Vibrational levels v = 0 to 5 of ³¹P³²S

The ²Π state of ³¹P³²S, not rotating and with electron spin ignored, is modelled in cm⁻¹ on the whole line by

H = −3.097 d²/dx² + V, V = 43540y² + 700y³ + 200y⁴ − 900y⁵ + 900y⁶, y = 1 − e⁻ˣ < 1.

Here x = 1.7(r − 1.912) for a bond length r in Å, and the reduced mass 15.733 u gives the kinetic coefficient K = 3.097. V was fitted to CCSD(T)/def2-TZVPP energies from 1.71 to 2.19 Å (rms error 0.4 cm⁻¹ about its unrounded minimum) and made to keep a single well outside that range; the rounded numbers define H.

Enclose the eigenvalues E₀ < … < E₅. Could a single Morse curve have these 6 levels? All claims are about this model, not about experiment.

Bounds, including derived ones and any figure marked "at least", are rounded outwards (lower ones down, upper ones up). Unless stated otherwise, widths and differences come from the printed numbers.

A lower bound on E₅ from a trial function needs one on E₆ first. The Morse curve M = 43500(y + 0.0005)² − 4 lies under V, since V − M ≈ 3.989 − 43.5y + 40y² + 700y³ + 200y⁴ − 900y⁵ + 900y⁶ is never negative for y ≤ 1 (Sturm's theorem). Its levels, 734.4501(v + ½) − 3.097(v + ½)² − 4, are lower bounds by the min–max principle: E₀ ≥ 362.4, E₁ ≥ 1090.7, E₂ ≥ 1812.7, E₃ ≥ 2528.6, E₄ ≥ 3238.3, E₅ ≥ 3941.7 and E₆ ≥ 4639.0.

As trial functions take φ_v = exp(−(118.15 − v)x − 118.6e⁻ˣ) L_v^(236.3 − 2v)(237.2e⁻ˣ), with L a Laguerre polynomial. They are the eigenfunctions of a Morse curve close to 43562(y + 0.000422)², and their mean energies ε and variances σ² are rational. Kato's inequalities, ε − σ²/(β − ε) ≤ E_v ≤ ε + σ²/(ε − α) for E_(v−1) ≤ α < ε < β ≤ E_(v+1), pass each level's best bound so far to its neighbour. Going down, the first step is 3948.47341 − 11.952/(4639.0 − 3948.47341) for E₅. Going up from E₀ ≤ 366.4647, the first step is 1094.87793 + 7.3822/728.41323 for E₁.

v | ε | σ² | lower | upper
0 | 366.46461 | 3.540 | 366.4597 | 366.4647
1 | 1094.87793 | 7.3822 | 1094.8677 | 1094.8881
2 | 1817.28710 | 6.776 | 1817.2776 | 1817.2965
3 | 2533.69049 | 5.387 | 2533.6829 | 2533.6981
4 | 3244.08648 | 6.269 | 3244.0775 | 3244.0954
5 | 3948.47341 | 11.952 | 3948.4561 | 3948.4904

Lehmann's method uses all functions at once: if (H − λ)(H − 4639.0) is negative on a j-dimensional space, at least j levels lie between λ and 4639.0, and as at most 6 lie below that, E_(6−j) > λ. Take exp(−(113.15 + k)x − 118.6e⁻ˣ) for k = 0, …, N − 1, which span φ₀ to φ₅ at N = 6. With Ritz values from above, the widths, in parts per million of the fundamental (728.4 cm⁻¹), are as follows. The first row is the table above, and the others are taken before rounding. Only the first row's time includes optimizing the exponents.

functions | E₀ | E₁ | E₂ | E₃ | E₄ | E₅ | time
one each | 6.9 | 28 | 26 | 21 | 25 | 47 | 700 ms
N = 6 | <0.001 | 0.0015 | 0.13 | 1.8 | 4.9 | 20 | 8 ms
N = 10 | <0.001 | <0.001 | <0.001 | <0.001 | <0.001 | 0.0020 | 10 ms
N = 14 | <0.001 | <0.001 | <0.001 | <0.001 | <0.001 | <0.001 | 20 ms

For v = 2 and 3, ε is provably below E_v (by up to 0.0013), so the mean alone would have been a false upper bound. The best of these enclosures for ³¹P³²S, rounded outwards, are:

v | E_v | E_v − 2E_(v−1) + E_(v−2)
0 | [366.45994, 366.45995] | –
1 | [1094.87758, 1094.87759] | –
2 | [1817.28841, 1817.28842] | [−6.00683, −6.00679]
3 | [2533.69116, 2533.69117] | [−6.00810, −6.00806]
4 | [3244.08452, 3244.08453] | [−6.00941, −6.00937]
5 | [3948.46714, 3948.46715] | [−6.01076, −6.01072]

A Morse spectrum has equal second differences, so these levels are not one. Extrapolating it from the lowest three gives 10E₂ − 15E₁ + 6E₀ for v = 5. That lies in [3948.47989, 3948.48020], and is too high by at least 0.012 cm⁻¹.

Gaps and ratios use the printed bounds unless stated. Intermediate decimals and uncertified values are each rounded from full precision.